Free energy of the hard-core lattice gas on the prismatic pentagonal lattice with two types of bond

The infinite prismatic pentagonal lattice has sites A, B and C in each cell (x,y). With a bare letter meaning cell 0, the bonds of type 1 are the translates of A–C(0,−1), B–C and C–C(1,0); those of type 2 are the translates of A–B and A–B(−1,0). Each site holds n = 0 or 1 particles. The Boltzmann weight has a factor (1 − nᵢnⱼ) for each bond of type 1, (2/3)^(nᵢnⱼ) for each bond of type 2 and 5^nᵢ for each site. Z sums these weights on a box of N sites with free boundaries. Bound p = lim (ln Z)/N, which is −βf per site.

Bounds are rounded outwards (lower ones down, upper ones up). Gaps and percentages come from the printed numbers.

Give the states 0, 1 independent probabilities (3/11, 8/11) on A and B; (1, 0) on C, which breaks no exclusion. By Gibbs–Bogoliubov, p is at least any state's entropy plus its mean log weight, here 0.3906 + 0.3526 ln(2/3) + (16/33) ln 5, so p ≥ 1.0279.

Order the sites by y, then x, then letter, and write the weight as a product of one factor W per site, which depends on that site and on a few earlier ones, its shield. Summing over the last site turns its W into a number R(shield), and so on backwards, so each site multiplies Z by between min R and max R. Moving a positive factor from some sites in one W to their translates in another leaves p unchanged, and can make R more even. Each site is numbered 0, and its shield 1, 2, … is the first k of its list, but always includes those before the semicolon, with which it interacts.
A: B(−1,0), C(0,−1); C(−1,0), C(1,−1), C(2,−1), C(3,−1), C(4,−1), C(5,−1), C(−2,0), C(6,−1), C(−3,0), C(7,−1)
B: A; C(−1,0), C(1,−1), C(2,−1), C(3,−1), C(4,−1), C(5,−1), C(−2,0), C(6,−1), C(−3,0), C(7,−1), C(−4,0)
C: B, C(−1,0); C(2,−1), C(1,−1), C(3,−1), C(4,−1), C(5,−1), C(−2,0), C(6,−1), C(−3,0), C(7,−1), C(−4,0)
States that break an exclusion within the shield cannot occur, and are left out.

With nothing moved, only the sites that interact with site 0 matter.
A: W = (1 − n₀n₂) · (2/3)^(n₀n₁) · 5^n₀, so R(00) = 1 + 5 = 6, R(01) = R(11) = 1, R(10) = 1 + 10/3 = 13/3.
B: W = (2/3)^(n₀n₁) · 5^n₀, so R(0) = 1 + 5 = 6, R(1) = 1 + 10/3 = 13/3.
C: W = (1 − n₀n₁)(1 − n₀n₂) · 5^n₀, so R(00) = 1 + 5 = 6, R(01) = R(10) = R(11) = 1.
Hence 1 × 13/3 × 1 ≤ e^(3p) ≤ 6 × 6 × 6, and 0.488 ≤ p ≤ 1.792.

At k = 1, move factors from 1 of A to 0 of B; 2 of A to 0 of C; 1 of B to 0 of A; 1 of C to 0 of B and 2 of C to 0 of C.
A: W = (1 − n₀n₂) · (2/3)^(n₀n₁) · 5^n₀ · (7/6)^n₁ · 4^n₂ · (3/4)^n₀, so R(00) = 1 + 15/4 = 19/4, R(01) = 4, R(10) = 7/6 + 35/12 = 49/12, R(11) = 14/3.
B: W = (2/3)^(n₀n₁) · 5^n₀ · (6/7)^n₀ · (4/3)^n₁ · (8/11)^n₀, so R(0) = 1 + 240/77 = 317/77, R(1) = 4/3 + 640/231 = 316/77.
C: W = (1 − n₀n₁)(1 − n₀n₂) · 5^n₀ · (1/4)^n₀ · (11/8)^(−n₀ + n₁ + n₂), so R(00) = 1 + 10/11 = 21/11, R(01) = R(10) = 11/8, R(11) = 121/64.
Hence 4 × 316/77 × 11/8 ≤ e^(3p) ≤ 19/4 × 317/77 × 21/11, and 1.038 ≤ p ≤ 1.207.

At k = 2, move factors from 1 of A to 0 of B; 2 of A to 0 of C; 1 of B to 0 of A; 2 of B to 0 of C; 1 of C to 0 of B; 2 of C to 0 of C and 1,2 of C to 0,2 of B.
A: W = (1 − n₀n₂) · (2/3)^(n₀n₁) · 5^n₀ · (7/6)^n₁ · (41/10)^n₂ · (3/4)^n₀, so R(00) = 1 + 15/4 = 19/4, R(01) = 41/10, R(10) = 7/6 + 35/12 = 49/12, R(11) = 287/60.
B: W = (2/3)^(n₀n₁) · 5^n₀ · (6/7)^n₀ · (4/3)^n₁ · (11/18)^n₂ · (1/2)^(n₀ − n₀n₂), so R(00) = R(11) = 1 + 15/7 = 22/7, R(01) = 11/18 + 55/21 = 407/126, R(10) = 4/3 + 40/21 = 68/21.
C: W = (1 − n₀n₁)(1 − n₀n₂) · 5^n₀ · (10/41)^n₀ · (18/11)^n₀ · 2^(−n₀ + n₁ − n₁n₂ + n₂), so R(00) = 1 + 450/451 = 901/451, R(01) = R(10) = R(11) = 2.
Hence 49/12 × 22/7 × 901/451 ≤ e^(3p) ≤ 287/60 × 68/21 × 2, and 1.081 ≤ p ≤ 1.145.

Next, arbitrary moved factors are optimized for each side separately, the lower one by a local search. The upper bound is then the Markov entropy decomposition, which replaces the entropy per site by that of a site given its shield. Gaps are relative to Δ ≈ 1.11, the midpoint of the best bounds.
k | shield states | p ≥ | p ≤ | gap/Δ | time
1 | 10 | 1.082 | 1.135 | 4.8% | 0.1 s
2 | 12 | 1.097 | 1.118 | 1.9% | 0.2 s
3 | 22 | 1.1072 | 1.1105 | 0.30% | 0.2 s
4 | 33 | 1.10811 | 1.10855 | 0.040% | 0.2 s
6 | 88 | 1.108406 | 1.108464 | 0.0052% | 0.3 s
8 | 219 | 1.108440 | 1.108454 | 0.0013% | 0.5 s
10 | 590 | 1.1084430 | 1.1084456 | 0.00023% | 1 s
12 | 1,528 | 1.10844457 | 1.10844509 | 4.7×10⁻⁵% | 8 s

Adding C(1,−1) for A, C(2,−1) for B and C(1,−1) for C at k = 4 divides the gap by 7.5, while adding C(−1,0) for B at k = 2 removes 60% of it. The Bethe approximation, 1.10881, lies 0.033% of Δ above the best upper bound. At k = 10, the upper bound is 1.792 with nothing moved, 1.1348 with one-site factors, 1.108578 with pairs, 1.1084462 with triples and 1.1084456 with four-site factors, as with all factors.

The local distribution that attains the k = 12 upper bound has, uncertified, ⟨nᵢnⱼ⟩ = 0.371 on type 2 and ⟨nᵢ⟩ = 0.472, against 0.529 and 0.485 in the product state. With the weight 5^(nᵢ) changed to w^(nᵢ), the bounds on p are these.
w | product state ≥ | k = 10 ≥ | k = 10 ≤
2 | 0.631 | 0.7190979 | 0.7190992
3 | 0.793 | 0.8804435 | 0.8804456
4 | 0.921 | 1.0056104 | 1.0056129
5 | 1.027 | 1.1084430 | 1.1084456
6 | 1.119 | 1.1959835 | 1.1959861
8 | 1.269 | 1.3401447 | 1.3401471
15 | 1.623 | 1.6779821 | 1.6779833